# Anderson's bound from overlapping clusters, with boundary terms: the π electrons of the molecule B=CN=N with its C–N3–N4–H7 dihedral at 0°

The molecule CH₃BN₂ (SMILES B=CN=N, with its heavy atoms numbered from the left), with its C–N3–N4–H7 dihedral at 0°. Bond lengths in Å: B–C 1.40; N3–N4 1.22. We keep 4 electrons in 4 atom-centred combinations of RHF/cc-pVDZ orbitals, and freeze the other 24. They are 1 = p(B), 2 = p(C), 3 = p(N3), 4 = p(N4). Only the Coulomb integrals (pp|qq) are kept, and the mean field of the others is included in h. Off-diagonal elements of h that are smaller than 40 millihartree are dropped.

H = Σ h_pq E_pq + ½ Σ (pq|rs) (E_pq E_rs − δ_qr E_ps), where E_pq = a†_p↑ a_q↑ + a†_p↓ a_q↓. It is defined by these rounded integrals, in units of 5 millihartree, with h_pq = h_qp and (pq|rs) = (qp|rs) = (rs|pq). Any others are zero.
h11 = −182, h22 = −254, h33 = −290, h44 = −257, h12 = −28, h23 = −27, h34 = −35
(11|11) = 97, (11|22) = 62, (11|33) = 39, (11|44) = 28, (22|22) = 125, (22|33) = 66, (22|44) = 44, (33|33) = 150, (33|44) = 77, (44|44) = 144

Proved bounds are rounded outwards, and the gaps between them come from the printed numbers. Means, estimates and other approximate numbers below are rounded one at a time, so a list of them can miss its exact total in the last digit, and one that shows as zero may just be small. The bounds and gains that are used to compare choices come from unrounded coefficients, so a proof with rounded ones can differ from them. Choices that are combined are tuned again together, so their gains do not simply add.

The aim is to bound the lowest energy E of 4 electrons from below. If H is a sum of terms H_c on small clusters, and each has the lowest level e_c, then every H_c − e_c is a sum of squares, and E ≥ Σ e_c. Let z1 = E_11 − 1 be the excess of electrons in orbital 1, S1 its spin, T12 = E_12 + E_21 a hop and P12 = (E_12² + E_21²)/2 a pair hop, and so on.

## A trial state

For an upper bound use a Gutzwiller state ψ. Start from the determinant with these molecular orbitals, given as unnormalized combinations of orbitals 1 to 4:
two electrons in each of (−2, 1, 13, 20) and (20, 19, 5, −2)
Expand it in occupations of the original orbitals, and multiply each term by g_p for every doubly occupied p, with g = (0.5, 0.9, 0.85, 0.45).
Summing exactly over its determinants gives ⟨z⟩ ≈ (−0.15, 0.11, −0.03, 0.07) and E ≤ −755.43.

## Making H short-ranged

Choose a few clusters so that every hop and exchange integral lies in one, preferring those whose couplings are strong and share an orbital: A = {1, 2, 3} and B = {2, 3, 4}. We allow at most four clusters of three orbitals, and stop sooner if an extra one would add little in that respect.
In terms of the z, H has the constant −667, the linear terms −4.5 z1 − 19.5 z2 − 33 z3 − 36 z4, and the repulsion ½ Σ J_pq z_p z_q, with J_pq = (pp|qq). The repulsion reaches beyond the clusters, so split it into a part that fits inside them and a long-ranged part W(z) that is a sum of squares when the charges add up to zero. The more is kept inside, the less is lost with W. Tuned numerically for clusters that share each term equally, and rounded, the part inside is
36 z1² + 4.4 z2² + 12.6 z3² + 56.4 z4² − 8.5 z1 z2 − 35.8 z1 z3 − 54.4 z2 z3 − 29.6 z2 z4 − 0.9 z3 z4
Exact elimination shows that the rest, W, is nonnegative for charges that add up to zero. So W(z − m) ≥ 0 for m = (−0.2, 0.1, 0, 0.1), which is near ⟨z⟩ and has the same sum as z. Dropping that square leaves W(z) − W(z − m), which has at most a constant and terms that are linear in z. Since Σ z = 0, we can also take a tuned chemical potential μ = −17.5 from every linear term and put it in the constant, which matters because the number of electrons in a cluster is not fixed. Then
H ≥ −667.003 + 17.85 z1 + 2.88 z2 − 10.63 z3 − 13.62 z4 + 36 z1² + 4.4 z2² + 12.6 z3² + 56.4 z4² − 8.5 z1 z2 − 35.8 z1 z3 − 54.4 z2 z3 − 29.6 z2 z4 − 0.9 z3 z4 − 28 T12 − 27 T23 − 35 T34

## Equal shares

Divide each term about equally among the clusters that contain it:
HA = 17.85 z1 + 1.4 z2 − 5.3 z3 + 36 z1² + 2.2 z2² + 6.3 z3² − 8.5 z1 z2 − 28 T12 − 35.8 z1 z3 − 27.2 z2 z3 − 13.5 T23
HB = 1.48 z2 − 5.33 z3 − 13.62 z4 + 2.2 z2² + 6.3 z3² + 56.4 z4² − 27.2 z2 z3 − 13.5 T23 − 29.6 z2 z4 − 0.9 z3 z4 − 35 T34

| cluster | lowest level, rounded down, with its three best numbers of electrons |
| --- | --- |
| A | −40.95 with 0 (singlet); −41.89 with 3 (doublet); −41.86 with 4 (singlet) |
| B | −48.54 with 2 (singlet); −48.48 with 3 (doublet); −48.43 with 4 (singlet) |

So E ≥ −667.003 − 41.89 − 48.54 = −757.433.

## Where the clusters disagree

The bound can be low because we dropped a square, or because the separate ground states of the clusters fail to fit together into one state of all the electrons. To fit, they must at least agree about the orbitals that they share. We compare seven types of operator on those orbitals: charges, squared charges, products of charges, hops, spin couplings, pair hops and hops times charges, by which we mean (z_p + z_q) T_pq. Here are the means in those ground states, for up to three operators of each type, on which they differ most.

| operator | in each cluster | in ψ |
| --- | --- | --- |
| z2 | 0.10 in A, −0.91 in B | 0.11 |
| z3 | 0.03 in A, −0.08 in B | −0.03 |
| z2² | 0.35 in A, 0.91 in B | 0.35 |
| z3² | 0.07 in A, 0.33 in B | 0.31 |
| z2 z3 | −0.05 in A, 0.01 in B | −0.04 |
| S2·S3 | −0.09 in A, −0.01 in B | −0.03 |
| P23 | 0.05 in A, 0.01 in B | 0.04 |
| (z2 + z3) T23 | 0.07 in A, −0.42 in B | 0.03 |

Adding x times an operator to one cluster and taking it from another leaves the sum unchanged. To first order it raises the bound by x times the difference of the means, so it should be added where its mean is larger. But that holds only until another level of a cluster becomes its lowest, which can be almost at once, as tuning μ tends to leave two levels nearly tied. So the means are only a guide. Even operators that aren't in H can be moved.

Here is the bound when some types of operator may be moved in the best way, with μ and the split of the repulsion tuned again each time (computed, not proved). With exactly equal shares it is about −757.30, and all the types together would give about −755.87. To find which of them matter, add them one at a time, best first. Stop at four, or once all the rest would gain less than 1 millihartree or 8% of the remaining gap to the upper bound. Besides rounding, two things can make a proof fall short of these bounds: its tuning favours small coefficients, and leaves W a safety margin.

Alone: charges, −756.90; squared charges, −756.95; products of charges, −757.30; hops, −757.26; spin couplings, −757.29; pair hops, −757.29; hops times charges, −756.90. Take the charges.

Adding next: squared charges, −755.87; products of charges, −756.90; hops, −756.90; spin couplings, −756.90; pair hops, −756.90; hops times charges, −756.85. Take the squared charges.

## A second bound

Tuned again for that choice, and rounded, the part inside is
45.5 z1² + 30.3 z2² + 27.9 z3² + 47 z4² + 26.8 z1 z2 − 11.1 z1 z3 − 13.3 z2 z3 − 13.2 z2 z4 + 4.9 z3 z4
Exact elimination shows that the new W is also nonnegative for charges that add up to zero. With the same m, and μ = −19,
H ≥ −667 + 19.62 z1 + 4.62 z2 − 8.88 z3 − 11.88 z4 + 45.5 z1² + 30.3 z2² + 27.9 z3² + 47 z4² + 26.8 z1 z2 − 11.1 z1 z3 − 13.3 z2 z3 − 13.2 z2 z4 + 4.9 z3 z4 − 28 T12 − 27 T23 − 35 T34

Letting the charges and squared charges move, and rounding, gives
HA = 19.62 z1 + 3.6 z2 − 1.8 z3 + 45.5 z1² + 29.8 z2² + 0.3 z3² + 26.8 z1 z2 − 28 T12 − 11.1 z1 z3 − 6.7 z2 z3 − 13.5 T23
HB = 1.02 z2 − 7.08 z3 − 11.88 z4 + 0.5 z2² + 27.6 z3² + 47 z4² − 6.6 z2 z3 − 13.5 T23 − 13.2 z2 z4 + 4.9 z3 z4 − 35 T34

| cluster | lowest level, rounded down, with its three best numbers of electrons |
| --- | --- |
| A | −41.69 with 2 (singlet); −41.64 with 3 (doublet); −41.66 with 4 (singlet) |
| B | −47.17 with 2 (singlet); −47.23 with 3 (doublet); −47.23 with 4 (singlet) |

So E ≥ −667 − 41.69 − 47.23 = −755.92.

The lower bound is at most 0.49 below the upper bound. Evaluating each nonnegative part in ψ shows where that slack lies.

| part | slack |
| --- | --- |
| the dropped square W(z − m) | 0.00 |
| cluster A, above its lowest level | 0.26 |
| cluster B, above its lowest level | 0.23 |

## Result

So −755.92 ≤ E ≤ −755.43 is proved for this Hamiltonian. The window is 0.49 wide (about 2.4 millihartree). Diagonalizing in floating point gives E ≈ −755.87, which isn't part of the proof.

# The same method for 3 electrons in 4 orbitals of the radical [BH]OC

The radical CH₄BO (SMILES [BH]OC). Bond lengths in Å: O–C 1.43. We keep 3 electrons in 4 atom-centred combinations of ROHF/6-31G orbitals of the doublet, and freeze the other 20. They are 1 = sp(O→C), 2 = sp(C→O), 3 = sp(B), 4 = p(B). Only the Coulomb integrals (pp|qq) and the larger exchange integrals (pq|pq) are kept, and the mean field of the others is included in h.

H = Σ h_pq E_pq + ½ Σ (pq|rs) (E_pq E_rs − δ_qr E_ps), where E_pq = a†_p↑ a_q↑ + a†_p↓ a_q↓. It is defined by these rounded integrals, in units of 10 millihartree, with h_pq = h_qp and (pq|rs) = (qp|rs) = (rs|pq). Any others are zero.
h11 = −175, h22 = −111, h33 = −85, h44 = −87, h12 = −43, h13 = 12
(11|11) = 104, (11|22) = 51, (11|33) = 29, (11|44) = 39, (22|22) = 75, (22|33) = 20, (22|44) = 24, (33|33) = 52, (33|44) = 42, (44|44) = 47
(34|34) = 4

The aim is to bound the lowest energy E of 3 electrons from below.

## A trial state

For an upper bound use a Gutzwiller state ψ. Start from the determinant with these molecular orbitals, given as unnormalized combinations of orbitals 1 to 4:
two electrons in (10, 7, −2, 0)
one up electron in (1, 4, 20, 0)
Expand it in occupations of the original orbitals, and multiply each term by g_p for every doubly occupied p, with g = (0.85, 0.75, 0.6, 1).
Summing exactly over its determinants gives ⟨z⟩ ≈ (0.30, −0.30, 0.00, −1.00) and E ≤ −347.71.

## Making H short-ranged

Choose a few clusters so that every hop and exchange integral lies in one, preferring those whose couplings are strong and share an orbital: A = {1, 2, 3} and B = {1, 3, 4}. We allow at most four clusters of three orbitals, and stop sooner if an extra one would add little in that respect.
In terms of the z, H has the constant −255, the linear terms −4 z1 + 21.5 z2 + 30 z3 + 39.5 z4, and the repulsion ½ Σ J_pq z_p z_q, with J_pq = (pp|qq) − ½ (pq|pq) for p ≠ q and J_pp = (pp|pp). An exchange integral also contributes (pq|pq)(P_pq − 2 S_p·S_q). The repulsion reaches beyond the clusters, so split it into a part that fits inside them and a long-ranged part W(z) that is a sum of squares when the charges add up to zero. Tuned numerically for clusters that share each term equally, and rounded, the part inside is
0.2 z1² + 16.4 z2² + 18.4 z3² + 3.2 z4² − 21.7 z1 z2 − 15.6 z1 z3 − 14 z1 z4 + 4.6 z2 z3 + 12.4 z3 z4
Exact elimination shows that the rest, W, is nonnegative for charges that add up to zero. So W(z − m) ≥ 0 for m = (0.3, −0.3, 0, −1), which is near ⟨z⟩ and has the same sum as z. Dropping that square leaves W(z) − W(z − m), which has at most a constant and terms that are linear in z. Since Σ z = −1, we can also take a tuned chemical potential μ = −12 from every linear term and put it in the constant, which matters because the number of electrons in a cluster is not fixed. Then
H ≥ −254.618 − 35.73 z1 + 18.65 z2 + 23.16 z3 + 19.6 z4 + 0.2 z1² + 16.4 z2² + 18.4 z3² + 3.2 z4² − 21.7 z1 z2 − 15.6 z1 z3 − 14 z1 z4 + 4.6 z2 z3 + 12.4 z3 z4 − 43 T12 + 12 T13 − 8 S3·S4 + 4 P34

## Equal shares

Divide each term about equally among the clusters that contain it:
HA = −17.9 z1 + 18.65 z2 + 11.6 z3 + 0.1 z1² + 16.4 z2² + 9.2 z3² − 21.7 z1 z2 − 43 T12 − 7.8 z1 z3 + 6 T13 + 4.6 z2 z3
HB = −17.83 z1 + 11.56 z3 + 19.6 z4 + 0.1 z1² + 9.2 z3² + 3.2 z4² − 7.8 z1 z3 + 6 T13 − 14 z1 z4 + 12.4 z3 z4 − 8 S3·S4 + 4 P34

| cluster | lowest level, rounded down, with its three best numbers of electrons |
| --- | --- |
| A | −74.64 with 2 (singlet); −74.64 with 3 (doublet); −58.35 with 4 (singlet) |
| B | −22.69 with 2 (singlet); −22.69 with 3 (doublet); −22.67 with 4 (singlet) |

So E ≥ −254.618 − 74.64 − 22.69 = −351.948.

## Where the clusters disagree

The bound can be low because we dropped a square, or because the separate ground states of the clusters fail to fit together into one state of all the electrons. Here are the means in those ground states, for up to three operators of each type, on which they differ most.

| operator | in each cluster | in ψ |
| --- | --- | --- |
| z1 | 0.17 in A, 0.05 in B | 0.30 |
| z3 | −0.97 in A, −0.05 in B | 0.00 |
| z1² | 0.42 in A, 0.22 in B | 0.46 |
| z3² | 0.97 in A, 0.22 in B | 0.03 |
| z1 z3 | −0.18 in A, −0.22 in B | −0.01 |
| T13 | −0.37 in A, −1.64 in B | −0.32 |
| S1·S3 | −0.01 in A, −0.59 in B | −0.02 |
| P13 | 0.01 in A, 0.21 in B | 0.01 |
| (z1 + z3) T13 | 0.16 in A, 0.00 in B | −0.07 |

Here is the bound when some types of operator may be moved in the best way, with μ and the split of the repulsion tuned again each time (computed, not proved). With exactly equal shares it is about −351.86, and all the types together would give about −347.75.

Alone: charges, −349.76; squared charges, −351.68; products of charges, −351.63; hops, −348.92; spin couplings, −349.12; pair hops, −350.89; hops times charges, −351.67. Take the hops.

Adding next: charges, −348.09; squared charges, −347.75; products of charges, −348.55; spin couplings, −348.48; pair hops, −348.89; hops times charges, −348.89. Take the squared charges.

## A second bound

Tuned again for that choice, and rounded, the part inside is
21.5 z1² + 27.2 z2² + 27.7 z3² + 6.9 z4² + 10.3 z1 z2 + 0.3 z1 z3 − 5.2 z1 z4 + 11.5 z2 z3 + 27.4 z3 z4
Exact elimination shows that the new W is also nonnegative for charges that add up to zero. With the same m, and μ = −31.7,
H ≥ −233.849 − 10.41 z1 + 35.23 z2 + 55.16 z3 + 44.06 z4 + 21.5 z1² + 27.2 z2² + 27.7 z3² + 6.9 z4² + 10.3 z1 z2 + 0.3 z1 z3 − 5.2 z1 z4 + 11.5 z2 z3 + 27.4 z3 z4 − 43 T12 + 12 T13 − 8 S3·S4 + 4 P34

Letting the hops and squared charges move, and rounding, gives
HA = −5.2 z1 + 35.23 z2 + 27.6 z3 + 21.5 z1² + 27.2 z2² + 27.3 z3² + 10.3 z1 z2 − 43 T12 + 0.1 z1 z3 + 12 T13 + 11.5 z2 z3
HB = −5.21 z1 + 27.56 z3 + 44.06 z4 + 0.4 z3² + 6.9 z4² + 0.2 z1 z3 − 5.2 z1 z4 + 27.4 z3 z4 − 8 S3·S4 + 4 P34

| cluster | lowest level, rounded down, with its three best numbers of electrons |
| --- | --- |
| A | −31.25 with 1 (doublet); −76.8 with 2 (singlet); −76.79 with 3 (doublet) |
| B | −37.15 with 1 (doublet); −37.16 with 2 (singlet); −37.17 with 3 (doublet) |

So E ≥ −233.849 − 76.8 − 37.17 = −347.819.

The lower bound is at most 0.11 below the upper bound.

| part | slack |
| --- | --- |
| the dropped square W(z − m) | 0.04 |
| cluster A, above its lowest level | 0.05 |
| cluster B, above its lowest level | 0.01 |
| rounding of the total and of the rows above | 0.01 |

## Result

So, rounding outwards, −347.82 ≤ E ≤ −347.71 is proved for this Hamiltonian. The window is 0.11 wide (about 1.1 millihartree). Diagonalizing in floating point gives E ≈ −347.75, which isn't part of the proof.

# The same method for 5 electrons in 5 orbitals of the radical cation of ketenimine

C₂H₃N⁺, the radical cation of ketenimine (SMILES C=C=N, with its heavy atoms numbered from the left). Bond lengths in Å: C1–C2 1.33; C2–N 1.16. We keep 5 electrons in 5 atom-centred combinations of ROHF/cc-pVDZ orbitals of the doublet, and freeze the other 16. They are 1 = sp(C1→C2), 2 = sp(C2→C1), 3 = p(C2), 4 = p(N), 5 = p(C1). Only the Coulomb integrals (pp|qq) and the larger exchange integrals (pq|pq) are kept, and the mean field of the others is included in h.

H = Σ h_pq E_pq + ½ Σ (pq|rs) (E_pq E_rs − δ_qr E_ps), where E_pq = a†_p↑ a_q↑ + a†_p↓ a_q↓. It is defined by these rounded integrals, in units of 10 millihartree, with h_pq = h_qp and (pq|rs) = (qp|rs) = (rs|pq). Any others are zero.
h11 = −237, h22 = −271, h33 = −245, h44 = −208, h55 = −212, h12 = −64, h34 = −19, h35 = −16, h45 = 5
(11|11) = 85, (11|22) = 57, (11|33) = 42, (11|44) = 24, (11|55) = 62, (22|22) = 88, (22|33) = 66, (22|44) = 33, (22|55) = 42, (33|33) = 67, (33|44) = 38, (33|55) = 34, (44|44) = 73, (44|55) = 21, (55|55) = 60
(15|15) = 7, (23|23) = 9

The aim is to bound the lowest energy E of 5 electrons from below.

## A trial state

For an upper bound use a Gutzwiller state ψ. Start from the determinant with these molecular orbitals, given as unnormalized combinations of orbitals 1 to 5:
two electrons in each of (9, 10, 0, 0, 0) and (0, 0, 6, 10, 3)
one up electron in (0, 0, 3, −5, 10)
Expand it in occupations of the original orbitals, and multiply each term by g_p for every doubly occupied p, with g = (0.9, 0.9, 1, 0.5, 0.5).
Summing exactly over its determinants gives ⟨z⟩ ≈ (−0.09, 0.09, −0.09, 0.22, −0.13) and E ≤ −913.06.

## Making H short-ranged

Choose a few clusters so that every hop and exchange integral lies in one, preferring those whose couplings are strong and share an orbital: A = {1, 2, 3}, B = {1, 2, 5}, C = {2, 3, 4} and D = {3, 4, 5}. We allow at most four clusters of three orbitals, and stop sooner if an extra one would add little in that respect.
In terms of the z, H has the constant −762, the linear terms −13 z1 − 33.5 z2 − 36 z3 − 55.5 z4 − 26.5 z5, and the repulsion ½ Σ J_pq z_p z_q, with J_pq = (pp|qq) − ½ (pq|pq) for p ≠ q and J_pp = (pp|pp). An exchange integral also contributes (pq|pq)(P_pq − 2 S_p·S_q). The repulsion reaches beyond the clusters, so split it into a part that fits inside them and a long-ranged part W(z) that is a sum of squares when the charges add up to zero. Tuned numerically for clusters that share each term equally, and rounded, the part inside is
14.9 z1² − 0.2 z2² + 4.6 z3² + 40 z4² + 14.1 z5² − 14.7 z1 z2 − 14.4 z1 z3 + 15.1 z1 z5 − 11.5 z2 z3 − 7.5 z2 z4 − 18 z2 z5 + 12.7 z3 z4 − 10.7 z3 z5 + 8.7 z4 z5
Exact elimination shows that the rest, W, is nonnegative for charges that add up to zero. So W(z − m) ≥ 0 for m = (−0.1, 0.1, −0.1, 0.2, −0.1), which is near ⟨z⟩ and has the same sum as z. Dropping that square leaves W(z) − W(z − m), which has at most a constant and terms that are linear in z. Since Σ z = 0, we can also take a tuned chemical potential μ = −39.4 from every linear term and put it in the constant, which matters because the number of electrons in a cluster is not fixed. Then
H ≥ −762.002 + 22.87 z1 + 2.37 z2 − 0.13 z3 − 19.61 z4 + 9.37 z5 + 14.9 z1² − 0.2 z2² + 4.6 z3² + 40 z4² + 14.1 z5² − 14.7 z1 z2 − 14.4 z1 z3 + 15.1 z1 z5 − 11.5 z2 z3 − 7.5 z2 z4 − 18 z2 z5 + 12.7 z3 z4 − 10.7 z3 z5 + 8.7 z4 z5 − 64 T12 − 14 S1·S5 + 7 P15 − 18 S2·S3 + 9 P23 − 19 T34 − 16 T35 + 5 T45

## Equal shares

Divide each term about equally among the clusters that contain it:
HA = 11.4 z1 + 0.8 z2 + 7.5 z1² − 0.1 z2² + 1.5 z3² − 7.3 z1 z2 − 32 T12 − 14.4 z1 z3 − 5.8 z2 z3 − 9 S2·S3 + 4.5 P23
HB = 11.47 z1 + 0.8 z2 + 4.7 z5 + 7.4 z1² − 0.1 z2² + 7 z5² − 7.4 z1 z2 − 32 T12 + 15.1 z1 z5 − 14 S1·S5 + 7 P15 − 18 z2 z5
HC = 0.77 z2 − 9.8 z4 + 1.5 z3² + 20 z4² − 5.7 z2 z3 − 9 S2·S3 + 4.5 P23 − 7.5 z2 z4 + 6.3 z3 z4 − 9.5 T34
HD = −0.13 z3 − 9.81 z4 + 4.67 z5 + 1.6 z3² + 20 z4² + 7.1 z5² + 6.4 z3 z4 − 9.5 T34 − 10.7 z3 z5 − 16 T35 + 8.7 z4 z5 + 5 T45

| cluster | lowest level, rounded down, with its three best numbers of electrons |
| --- | --- |
| A | −57.94 with 2 (singlet); −57.9 with 3 (doublet); −55.65 with 4 (singlet) |
| B | −58.15 with 2 (singlet); −58.09 with 3 (doublet); −56.99 with 4 (singlet) |
| C | −14.39 with 2 (singlet); −14.47 with 3 (doublet); −13.8 with 4 (singlet) |
| D | −21.19 with 2 (singlet); −28.33 with 3 (doublet); −28.37 with 4 (singlet) |

So E ≥ −762.002 − 57.94 − 58.15 − 14.47 − 28.37 = −920.932.

## Where the clusters disagree

The bound can be low because we dropped a square, or because the separate ground states of the clusters fail to fit together into one state of all the electrons. Here are the means in those ground states, for up to three operators of each type, on which they differ most.

| operator | in each cluster | in ψ |
| --- | --- | --- |
| z2 | 0.23 in A, −0.28 in B, 0.00 in C | 0.09 |
| z3 | −1.00 in A, −0.21 in C, 0.35 in D | −0.09 |
| z5 | −0.99 in B, 0.22 in D | −0.13 |
| z2² | 0.48 in A, 0.50 in B, 0.00 in C | 0.45 |
| z3² | 1.00 in A, 0.35 in C, 0.51 in D | 0.40 |
| z5² | 1.00 in B, 0.42 in D | 0.18 |
| T12 | 1.93 in A, 1.90 in B | 1.98 |
| z2 z3 | −0.24 in A, 0.00 in C | −0.01 |
| S2·S3 | 0.00 in A, 0.10 in C | 0.00 |
| P23 | −0.05 in A, 0.00 in C | 0.00 |
| z3 z4 | −0.35 in C, −0.03 in D | −0.29 |
| T34 | 1.78 in C, 1.20 in D | 1.63 |
| S3·S4 | −0.46 in C, −0.15 in D | −0.36 |
| P34 | 0.29 in C, 0.12 in D | 0.24 |
| (z3 + z4) T34 | 0.00 in C, 0.58 in D | 0.13 |

Here is the bound when some types of operator may be moved in the best way, with μ and the split of the repulsion tuned again each time (computed, not proved). With exactly equal shares it is about −920.69, and all the types together would give about −914.77.

Alone: charges, −917.94; squared charges, −919.02; products of charges, −918.67; hops, −918.53; spin couplings, −917.92; pair hops, −919.80; hops times charges, −918.85. Take the spin couplings.

Adding next: charges, −916.17; squared charges, −915.81; products of charges, −916.04; hops, −916.70; pair hops, −916.99; hops times charges, −917.35. Take the squared charges.

Adding next: charges, −915.21; products of charges, −915.46; hops, −915.65; pair hops, −915.51; hops times charges, −915.57. Take the charges.

Adding next: products of charges, −915.20; hops, −915.11; pair hops, −914.79; hops times charges, −915.20. Take the pair hops.

## A second bound

Tuned again for that choice, and rounded, the part inside is
27.3 z1² + 19.6 z2² − 3.6 z3² + 27.6 z4² + 12.3 z5² + 17.5 z1 z2 − 10.2 z1 z3 + 25.7 z1 z5 + 0.1 z2 z3 − 0.2 z2 z4 − 7.9 z3 z4 − 20.7 z3 z5 − 5.5 z4 z5
Exact elimination shows that the new W is also nonnegative for charges that add up to zero. With the same m, and μ = −42.7,
H ≥ −762.004 + 26.91 z1 + 6.43 z2 + 3.91 z3 − 15.56 z4 + 13.41 z5 + 27.3 z1² + 19.6 z2² − 3.6 z3² + 27.6 z4² + 12.3 z5² + 17.5 z1 z2 − 10.2 z1 z3 + 25.7 z1 z5 + 0.1 z2 z3 − 0.2 z2 z4 − 7.9 z3 z4 − 20.7 z3 z5 − 5.5 z4 z5 − 64 T12 − 14 S1·S5 + 7 P15 − 18 S2·S3 + 9 P23 − 19 T34 − 16 T35 + 5 T45

Letting the spin couplings, squared charges, charges and pair hops move, and rounding, gives
HA = 10.7 z1 + 4.2 z2 − z3 + 11.9 z1² + 5.6 z2² + 0.5 z3² + 8.8 z1 z2 − 32 T12 + 5.5 P12 − 10.2 z1 z3 + 0.1 z2 z3 − 18 S2·S3 + 9 P23
HB = 16.21 z1 + 2.1 z2 + 3.8 z5 + 15.4 z1² + 13.9 z2² + 3.4 z5² + 8.7 z1 z2 − 32 T12 − 5.5 P12 + 25.7 z1 z5 − 14 S1·S5 + 7 P15
HC = 0.13 z2 + 1.6 z3 − 4.6 z4 + 0.1 z2² + 2.4 z3² + 13.3 z4² − 0.2 z2 z4 − 4 z3 z4 − 9.5 T34 − 13.7 S3·S4 + 5.2 P34
HD = 3.31 z3 − 10.96 z4 + 9.61 z5 − 6.5 z3² + 14.3 z4² + 8.9 z5² − 3.9 z3 z4 − 9.5 T34 + 13.7 S3·S4 − 5.2 P34 − 20.7 z3 z5 − 16 T35 − 5.5 z4 z5 + 5 T45

| cluster | lowest level, rounded down, with its three best numbers of electrons |
| --- | --- |
| A | −58.22 with 2 (singlet); −58.11 with 3 (doublet); −58.09 with 4 (singlet) |
| B | −58.25 with 2 (singlet); −58.26 with 3 (doublet); −58.22 with 4 (singlet) |
| C | −3.5 with 1 (doublet); −3.47 with 2 (singlet); −3.49 with 3 (doublet) |
| D | −33.07 with 1 (doublet); −33.12 with 3 (doublet); −33.15 with 4 (singlet) |

So E ≥ −762.004 − 58.22 − 58.26 − 3.5 − 33.15 = −915.134.

The lower bound is at most 2.08 below the upper bound.

| part | slack |
| --- | --- |
| the dropped square W(z − m) | 0.09 |
| cluster A, above its lowest level | 0.82 |
| cluster B, above its lowest level | 0.88 |
| cluster C, above its lowest level | 0.09 |
| cluster D, above its lowest level | 0.18 |
| rounding of the total and of the rows above | 0.02 |

## Result

So, rounding outwards, −915.14 ≤ E ≤ −913.06 is proved for this Hamiltonian. The window is 2.08 wide (about 21 millihartree). Diagonalizing in floating point gives E ≈ −914.08, which isn't part of the proof.